Nucleation of superconductivity at a surface in a reversing magnetic field

The linearized Ginzburg–Landau operator H = −∂²/∂x² + (−i∂/∂y − A(x))² acts in the continuum half-plane, with ∂ψ/∂x = ½ψ at x = 0. The field B = A′ is −2 for 0 < x < 1 and 1 for x > 1, and A(0) = 0. Enclose E, the bottom of the spectrum.

Bounds are rounded outwards (lower ones down, upper ones up), and the least values of G and the parabolas' minima are rounded down. Gaps come from the printed numbers.

Here A = −2x and x − 3 in turn. For ψ = e^(iky)f(x), the potential for f is (A − k)², with lowest level E(k).

From above, take f = 8 + 2x − x² on 0 < x < 4, and 0 elsewhere.
x | ∫f² | ∫f′² | ∫Af² | ∫A²f²
0 to 1 | 376/5 | 4/3 | −1171/15 | 11092/105
1 to 4 | 648/5 | 36 | −1377/10 | 6966/35
The best k is ⟨A⟩ ≈ −1.05355, with energy 0.1823 + 1.4876 − 1.1100 + 0.1563 (the last from the boundary), so E ≤ 0.717.

At k = −1.1, for any continuous F, expanding ∫(f′ + Ff)² ≥ 0 bounds E(k) by the least of G = F′ − F² + (A + 1.1)².
x | F | G | least
0 to 0.25 | −0.5 + 0.32x | 1.28 − 4.08x + 3.8976x² | 0.503
0.25 to 0.5 | −0.56 + 0.56x | 1.4564 − 3.7728x + 3.6864x² | 0.491
0.5 to 0.75 | −0.56 + 0.56x | 1.4564 − 3.7728x + 3.6864x² | 0.491
0.75 to 1 | −0.41 + 0.36x | 1.4019 − 4.1048x + 3.8704x² | 0.500
1 to 1.25 | −0.13 + 0.08x | 3.6731 − 3.7792x + 0.9936x² | 0.501
1.25 to 1.5 | −0.48 + 0.36x | 3.7396 − 3.4544x + 0.8704x² | 0.516
1.5 to 1.75 | −0.72 + 0.52x | 3.6116 − 3.0512x + 0.7296x² | 0.506
1.75 to 2 | −0.86 + 0.6x | 3.4704 − 2.768x + 0.64x² | 0.494
2 to 2.25 | −0.94 + 0.64x | 3.3664 − 2.5968x + 0.5904x² | 0.510
2.25 to 2.5 | −0.94 + 0.64x | 3.3664 − 2.5968x + 0.5904x² | 0.512
2.5 to 2.75 | −0.84 + 0.6x | 3.5044 − 2.792x + 0.64x² | 0.524
2.75 to 3 | −0.4 + 0.44x | 3.89 − 3.448x + 0.8064x² | 0.506
above 3 | −2.08 + x | 0.2836 + 0.36x | 1.363
The boundary term has the right sign, as F(0) = −0.5 ≥ −0.5, so E(−1.1) ≥ 0.491, against an uncertified estimate of 0.651.

Outside −4.5 ≤ k ≤ 2.5, |A − k| ≥ 2.5 for 0 ≤ x ≤ 1. Any zero of A − k then has 2.5 magnetic lengths of uniform field on each side. Cut out with Neumann ends, that oscillator starts above 0.98|B|, and the potential is higher everywhere else, so E(k) ≥ 0.98. In between, E(k) − k² is a minimum of functions linear in k, so it's concave and lies above its chords. Fine step potentials bound E(k) at each node:
k | E(k) ≥ | parabola below E back to the last node (rounded) | its minimum
−4.5 | 10.184 | – | –
−1.7 | 0.875 | k² + 2.8754k + 2.8731 | 0.875 at −1.7
−1.2 | 0.652 | k² + 2.4540k + 2.1568 | 0.651 at −1.23
−1 | 0.663 | k² + 2.2550k + 1.9180 | 0.646 at −1.13
−0.7 | 0.759 | k² + 2.0200k + 1.6830 | 0.663 at −1
0 | 0.979 | k² + 1.0143k + 0.9790 | 0.721 at −0.51
0.6 | 0.999 | k² − 0.5667k + 0.9790 | 0.898 at 0.28
1.2 | 0.999 | k² − 1.8000k + 1.7190 | 0.909 at 0.90
1.8 | 0.999 | k² − 3.0000k + 3.1590 | 0.909 at 1.50
2.5 | 0.999 | k² − 4.3000k + 5.4990 | 0.876 at 2.15
The weakest stretch, −1.2 to −1, gives E ≥ 0.646.

Finite elements at k = −1.145 give E ≤ 0.65012. Adding nodes where the bound is weakest, with each E(k) bounded to five places:
nodes | weakest k | lower | gap/max abs(B) | seconds
2 | −0.34 | −7.1 | 3.9 | 0.6
4 | −1.23 | −0.6 | 0.63 | 1
7 | 1.85 | 0.577 | 0.037 | 1
11 | −1.15 | 0.64970 | 2.1e-4 | 2
12 | −1.12 | 0.64998 | 7.0e-5 | 2
With 12 nodes, the parabolas stay above the unrounded upper bound outside [−1.2, −1], so any minimizing k lies there.

At k = −1.145, ⟨x⟩ ≈ 1.39, ⟨(A − k)²⟩ ≈ 0.320 and E″ ≈ 1.3, and the regions hold 0.3472 and 0.6528 of the state (uncertified). The band dips at least 0.349 below the bulk Landau level 1.